Classical spins with Kitaev terms on the lattice of corner-sharing octahedra, with J₁, K₁ and J₂′

The infinite lattice of corner-sharing octahedra consists of the integer points (x, y, z) with exactly one odd coordinate, with metric R² = x² + y² + z². Each site has a classical unit vector S in three dimensions, and each pair of class 1 has the energy J₁ S·S′ + K₁ S_γS′_γ and each pair of class 2′ has the energy J₂′ S·S′. For the separation (x, y, z) from S to S′, n is the shortest integer vector along it, and γ is the axis on which n vanishes.

class | R² | example | pairs per site
1 | 2 | (1,0,0) to (0,1,0) | 4
2′ | 4 | (−1,0,0) to (1,0,0), ends share 4 class-1 neighbours | 1

Bound the ground-state energy per site, E₀, for (J₁, K₁, J₂′) = (4, 3, 2), (1, 4, 2), (5, −6, 2) and (−3, 6, −2).

Decimal bounds are rounded outwards (lower ones down, upper ones up). Gaps come from the printed bounds.

The Luttinger–Tisza method relaxes |S| = 1 on every site to ⟨|S|²⟩ = 1 on average. The energy is then a quadratic form in Fourier modes, so E₀ ≥ min λ(k), where λ is the lowest eigenvalue of Λ = ½ Σ M e^(ik·r), summed over the separations r from one sublattice to another, with M the matrix of a bond S·MS′. Here k·r = ux + vy + wz, and the sublattices are those of (0,0,1), (0,1,0) and (1,0,0). The nonzero upper entries are
Λ(1x,1x) = Λ(1y,1y) = Λ(1z,1z) = J₂′ cos 2w
Λ(1x,2x) = 2J₁ cos v cos w + 2K₁ cos v cos w
Λ(1x,3x) = Λ(1z,3z) = 2J₁ cos u cos w
Λ(1y,2y) = Λ(1z,2z) = 2J₁ cos v cos w
Λ(1y,3y) = 2J₁ cos u cos w + 2K₁ cos u cos w
Λ(2x,2x) = Λ(2y,2y) = Λ(2z,2z) = J₂′ cos 2v
Λ(2x,3x) = Λ(2y,3y) = 2J₁ cos u cos v
Λ(2z,3z) = 2J₁ cos u cos v + 2K₁ cos u cos v
Λ(3x,3x) = Λ(3y,3y) = Λ(3z,3z) = J₂′ cos 2u

Symmetric points of the zone, with some exact eigenvalues, are:
k₁ = (0°, 0°, 0°): J₂′ − 2J₁ − 2K₁ (×3), and six more
k₂ = (90°, 0°, 0°): J₂′ − 2J₁ − 2K₁, −J₂′ (×3), J₂′ − 2J₁ (×2), 2J₁ + J₂′ (×2), 2J₁ + 2K₁ + J₂′
k₃ = (90°, 90°, 0°): −J₂′ (×6), J₂′ (×3)
k₄ = (90°, 90°, 90°): −J₂′ (×9)

For (4, 3, 2), the largest singular value of M is 7 in class 1 and 2 in class 2′, so term by term E₀ ≥ −4·7 − 2 = −30.
In floating point, λ = −12, −12, −2, −2 at the symmetric points. The least found is −12, at k₁ and k₂. A grid of N steps along each reciprocal period misses at most B(2π/N)²/8, where B sums bounds on Λ's second derivatives in those phases. With B = 45/2, the grids N = 8, 64, 256 (refined only where needed, in interval arithmetic) each have the least λ = −12, and so prove E₀ ≥ −13.8, −12.028, −12.0017, in 10 s.
Coplanar spins with periods (2,0,0), (0,2,0), (0,0,2), pointing along [0,−1,1] at (1,0,0); [−1,0,−1] at (0,1,0); [1,1,0] at (0,0,1), have energies per site, coupling by coupling, of (−8, −6, 2) and E = −12. So −12.0017 ≤ E₀ ≤ −12. Relative to the size of the upper bound, the gaps were 150% (terms) and 0.014% (Luttinger–Tisza, all from the grid and rounding).

For (1, 4, 2), the largest singular value of M is 5 in class 1 and 2 in class 2′, so term by term E₀ ≥ −4·5 − 2 = −22.
Here λ = −8, −8, −2, −2 at the symmetric points. The least found is −8, at k₁ and k₂. With B = 15, the grids N = 8, 64, 256 each have the least λ = −8, and so prove E₀ ≥ −9.2, −8.019, −8.0012, in 10 s.
Coplanar spins with periods (2,0,0), (0,2,0), (0,0,2), pointing along [0,1,−1] at (1,0,0); [1,0,1] at (0,1,0); [−1,−1,0] at (0,0,1), have energies (−2, −8, 2) and E = −8. So −8.0012 ≤ E₀ ≤ −8. The gaps were 175% (terms) and 0.015% (Luttinger–Tisza, all from the grid and rounding).

For (5, −6, 2), the largest singular value of M is 5 in class 1 and 2 in class 2′, so term by term E₀ ≥ −4·5 − 2 = −22.
Here λ = −13.1774, −8, −2, −2 at the symmetric points. The least found is −13.1774, at k₁. With B = 21, the grids N = 8, 64, 8192 each have the least λ = −13.1774, and so prove E₀ ≥ −14.8, −13.203, −13.1775, in 0.8 s.
Noncoplanar spins with periods (2,0,0), (0,2,0), (0,0,2), pointing along [1363,−1035,−1035] at (1,0,0); [−1035,1363,−1035] at (0,1,0); [−1035,−1035,1363] at (0,0,1), have energies (−8.7504, −6.4270, 2) and E ≤ −13.1774. So −13.1775 ≤ E₀ ≤ −13.1774. The gaps were 67% (terms) and 0.00076% (Luttinger–Tisza, all from the grid and rounding).

For (−3, 6, −2), the largest singular value of M is 3 in class 1 and 2 in class 2′, so term by term E₀ ≥ −4·3 − 2 = −14.
Here λ = −8, −8, −2, 2 at the symmetric points. The least found is −8, at k₁ and k₂. With B = 15, the grids N = 8, 64, 256 each have the least λ = −8, and so prove E₀ ≥ −9.2, −8.019, −8.0012, in 10 s.
Noncoplanar spins with periods (2,0,0), (0,2,0), (0,0,2), pointing along [1,1,0] at (1,0,0); [0,1,−1] at (0,1,0); [1,0,−1] at (0,0,1), have energies (−6, 0, −2) and E = −8. So −8.0012 ≤ E₀ ≤ −8. The gaps were 75% (terms) and 0.015% (Luttinger–Tisza, all from the grid and rounding).